Ground-state phase diagram of the Ising model on the garnet lattice

The infinite garnet lattice has sites (0,2,−3), (−1,0,−2), (3,0,−2), (0,−2,−1), (2,−3,0), (−2,−1,0), (2,1,0), (−2,3,0), (0,2,1), (−3,0,2), (1,0,2), (0,−2,3), repeated with periods (4,4,4), (4,−4,4) and (−4,4,4), with metric R² = x² + y² + z². Each site has a spin σ = ±1, and H = Σ J σᵢσⱼ, counting each pair once, with couplings labelled by symmetry class.

class | R² | example | pairs per site
1 | 6 | (2,1,0) to (0,2,1) | 2
2 | 14 | (−2,−1,0) to (0,2,1) | 4
4 | 20 | (−2,−1,0) to (2,1,0), ends share no class-1 neighbours | 2

Bound the ground-state energy per site, E₀, for all real J₁, J₂ and J₄.

With spatial averages C = ⟨σᵢσⱼ⟩, the energy per site is E = 2J₁C₁ + 4J₂C₂ + 2J₄C₄. An inequality that holds in every state of a small cluster can be averaged over all the cluster's symmetry images. That makes it a linear constraint on these moments in any configuration, periodic or not. Below, a, b, c, … are the values on a cluster's sites, in order, and brackets give the classes of their pairs.

On the right triangle a (−2,−1,0), b (2,1,0), c (1,0,2) [bc in class 1; ac in 2; ab in 4], ⟨(a+b−c)²⟩ = 3 − 2C₁ − 2C₂ + 2C₄ ≥ 1, as the sum is odd, so L₁ = 1 − C₁ − C₂ + C₄ ≥ 0.
On the sites of L₁, (a−b+c)² ≥ 1 gives L₂ = 1 − C₁ + C₂ − C₄ ≥ 0.
On the triangle a (−2,−1,0), b (0,2,1), c (1,0,2) [bc in 1; ab, ac in 2], (b+c−a)² ≥ 1 gives L₃ = 1 + C₁ − 2C₂ ≥ 0.
On the sites of L₃, (a+b+c)² ≥ 1 gives L₄ = 1 + C₁ + 2C₂ ≥ 0.
On (2,1,0), (0,2,1), (1,0,2) [all pairs in class 1], (a+b+c)² ≥ 1 gives L₅ = 1 + 3C₁ ≥ 0.
On a (−1,0,−2), b (−2,−1,0), c (2,1,0), d (0,2,1), e (1,0,2) [ab, cd, ce, de in 1; ac, ad, bd, be in 2; ae, bc in 4], ⟨(c+d+e−a−b)²⟩ = 5 + 8C₁ − 8C₂ − 4C₄ ≥ 1, so L₆ = 1 + 2C₁ − 2C₂ − C₄ ≥ 0.
On the sites of L₆, ⟨(a+b+c+d+e)²⟩ = 5 + 8C₁ + 8C₂ + 4C₄ ≥ 1, so L₇ = 1 + 2C₁ + 2C₂ + C₄ ≥ 0.

These enclose a polytope with 6 vertices. As E is linear, its least value at a vertex bounds E₀ from below.

vertex | k with Lₖ = 0 | C₁ | C₂ | C₄ | E
I | 1, 2, 3, 6 | 1 | 1 | 1 | 2J₁ + 4J₂ + 2J₄
II | 1, 2, 4, 7 | 1 | −1 | −1 | 2J₁ − 4J₂ − 2J₄
III | 3, 5, 6 | −1/3 | 1/3 | −1/3 | (4J₂ − 2J₁ − 2J₄)/3
IV | 1, 3, 5, 7 | −1/3 | 1/3 | −1 | (4J₂ − 2J₁ − 6J₄)/3
V | 2, 4, 5, 6 | −1/3 | −1/3 | 1 | (6J₄ − 2J₁ − 4J₂)/3
VI | 4, 5, 7 | −1/3 | −1/3 | 1/3 | (2J₄ − 2J₁ − 4J₂)/3

Periodic structures realize these:
I: σ = +1 everywhere.
II: σ = −1 only at (−1,0,−2), (0,−2,−1), (−2,−1,0), (2,5,0), (5,0,2), (0,2,5), with periods (4,4,4), (4,−4,4), (−4,4,4) (12-site cell).
III: σ = −1 only at (3,0,−2), (0,−2,−1), (−2,−1,0), (2,1,0), (1,0,2), (0,2,5), with periods (4,4,4), (4,−4,4), (−4,4,4) (12-site cell).
IV: σ = −1 only where 3x + z ≡ 1, 2, 3 mod 8 (12-site cell).
V: σ = −1 only at (−1,0,−2), (3,0,−2), (0,−2,−1), (0,2,1), (1,0,2), (5,0,2), with periods (4,4,4), (4,−4,4), (−4,4,4) (12-site cell).
VI: σ = −1 only at (3,0,−2), (−2,−1,0), (2,1,0), (−2,3,0), (2,5,0), (1,0,2), with periods (4,4,4), (4,−4,4), (−4,4,4) (12-site cell).

As all 6 are realized, the bound is always exact. A realized vertex is a ground state wherever no adjacent vertex (in brackets) is lower:
I: 2J₂ + J₄ ≤ 0 (II), J₁ + J₂ + J₄ ≤ 0 (III), 2J₁ + 2J₂ + 3J₄ ≤ 0 (IV), J₁ + 2J₂ ≤ 0 (V).
II: 2J₂ + J₄ ≥ 0 (I), 2J₂ ≥ J₁ (IV), 2J₂ + 3J₄ ≥ 2J₁ (V), J₂ + J₄ ≥ J₁ (VI).
III: J₁ + J₂ + J₄ ≥ 0 (I), J₄ ≤ 0 (IV), J₄ ≥ J₂ (V).
IV: 2J₁ + 2J₂ + 3J₄ ≥ 0 (I), J₁ ≥ 2J₂ (II), J₄ ≥ 0 (III), J₄ ≥ J₂ (VI).
V: J₁ + 2J₂ ≥ 0 (I), 2J₁ ≥ 2J₂ + 3J₄ (II), J₂ ≥ J₄ (III), J₄ ≤ 0 (VI).
VI: J₁ ≥ J₂ + J₄ (II), J₂ ≥ J₄ (IV), J₄ ≥ 0 (V).

The last table starts from the box in which each moment has its own range, and admits the Lₖ by cluster size. It counts the region's vertices and those that a structure realizes. The searches whose results were kept took 1 s.

inequalities | vertices | realized | relative volume
none | 8 | 2 | 5.79
up to 3 sites | 6 | 4 | 1.29
up to 5 sites | 6 | 6 | 1.00